Six quantum particles joined as a network of 8 bonds: bounds from springs

Six distinguishable particles of mass 1, except that numbers 2 and 6 have mass 4, move in the two-dimensional continuum at zero total momentum. They are bonded along 12, 13, 15, 16, 23, 34, 36, 45, and H = Σpᵢ²/2mᵢ + Σ_bonds v(r), with ħ = 1. Bound the ground-state energy E for v = −1/√r and v = r³.

Bounds are rounded outwards (lower ones down, upper ones up), and the constants in their formulas in the safe direction. Percentages come from the printed numbers.

If the kinetic energy is at least Σap², with each p conjugate to its bond, then E is at least the sum of the lowest levels e(a) of ap² + v. The naive split divides each particle's 1/2m equally among its bonds. Any springs kr²/2 on the bonds give a split that wastes nothing: if their ground state has ⟨r²⟩ = D on a bond, then a = kD²/2 and p = Σₗ⟨rₗ·r⟩pₗ/⟨r²⟩ (optimized Hall–Post). In the tables D, a and e are rounded down in turn, and sums count each bond of a row. For k = 1 the normal modes' z = ω² solve (2z − 1)(2z² − 9z + 6)(z² − 8z + 14) = 0, and are 0.5000, 0.8139, 2.586, 3.686, 5.414, so Σω = ΣD ≈ 7.464.
bonds | naive a | D | a
12, 16, 23, 36 | 1/8 + 1/16 = 3/16 | 0.78063 | 0.30469
13 | 1/8 + 1/8 = 1/4 | 0.91580 | 0.41934
15, 34 | 1/8 + 1/4 = 3/8 | 1.11912 | 0.62621
45 | 1/4 + 1/4 = 1/2 | 1.18748 | 0.70505

For v = −1/√r, scaling gives e(a) ≥ −0.645655/a^(1/3). The best springs obey k ∝ 1/D^(5/4), solved by iteration (0.05 s) and rounded.
bond | naive e | e at k = 1 | tuned k | D | a | e
12 (×4) | −1.1281 | −0.9596 | 1 | 0.8164 | 0.3332 | −0.9314
13 | −1.0250 | −0.8627 | 0.75 | 1.0241 | 0.3932 | −0.8814
15 (×2) | −0.8954 | −0.7547 | 0.4 | 1.6942 | 0.5740 | −0.7769
45 | −0.8135 | −0.7255 | 0.33 | 1.9767 | 0.6447 | −0.7474
Summing over bonds gives E ≥ −8.1417 (naive), −6.9360 (k = 1) and −6.9082 (tuned k). Parabolas α + 0.311 kr²/2 that touch v lie above it, so envelope theory gives Σα + Σω ≤ −8.4237 + 6.0416 × √0.311, and E ≤ −5.0544. A Gaussian with variances sD has ⟨H⟩ ≤ 1.5104/s − 8.0359/s^(1/4), so E ≤ −6.6281 at s = 0.684. Write it as exp(−ρ²/4s). Any function of this hyperradius ρ sees at most −0.60416∇² − 13.827/√ρ in 10 dimensions, the operator that reproduces those terms, so E ≤ −6.6920. A sum of 50 Gaussians reaches −6.7894 (13 s).
Thus −6.9082 ≤ E ≤ −6.7894. Relative to the best upper bound, the three splits fall short by 20%, 2.2% and 1.7%, and the envelope misses by 26%. Tuning the springs closes 19% of the gap left at k = 1.

For v = r³, scaling gives e(a) ≥ 2.18746 a^(3/5). The best springs obey k ∝ √D, solved by iteration (0.04 s) and rounded.
bond | naive e | e at k = 1 | tuned k | D | a | e
12 (×4) | 0.801 | 1.07214 | 0.84 | 0.84307 | 0.29852 | 1.05906
13 | 0.952 | 1.29861 | 0.9 | 0.97220 | 0.42532 | 1.30969
15 (×2) | 1.214 | 1.65185 | 0.98 | 1.13947 | 0.63621 | 1.66763
45 | 1.443 | 1.77366 | 1 | 1.19385 | 0.71263 | 1.78508
Summing over bonds gives E ≥ 8.027 (naive), 10.66453 (k = 1) and 10.66627 (tuned k). Parabolas α + 2.58 kr²/2 that touch v lie below it, so envelope theory gives Σα + Σω ≥ −1.903 + 7.134 × √2.58, and E ≥ 9.555. A Gaussian with variances sD has ⟨H⟩ ≤ 1.7838/s + 29.298 s^(3/2), so E ≤ 10.711 at s = 0.278. Functions of its hyperradius see at most −0.71352∇² + 0.86355 ρ³ in 10 dimensions, so E ≤ 10.697. A sum of 50 Gaussians reaches 10.681 (8.1 s).
Thus 10.66627 ≤ E ≤ 10.681. Relative to the best upper bound, the three splits fall short by 25%, 0.15% and 0.14%, and the envelope misses by 11%. Tuning the springs closes 11% of the gap left at k = 1.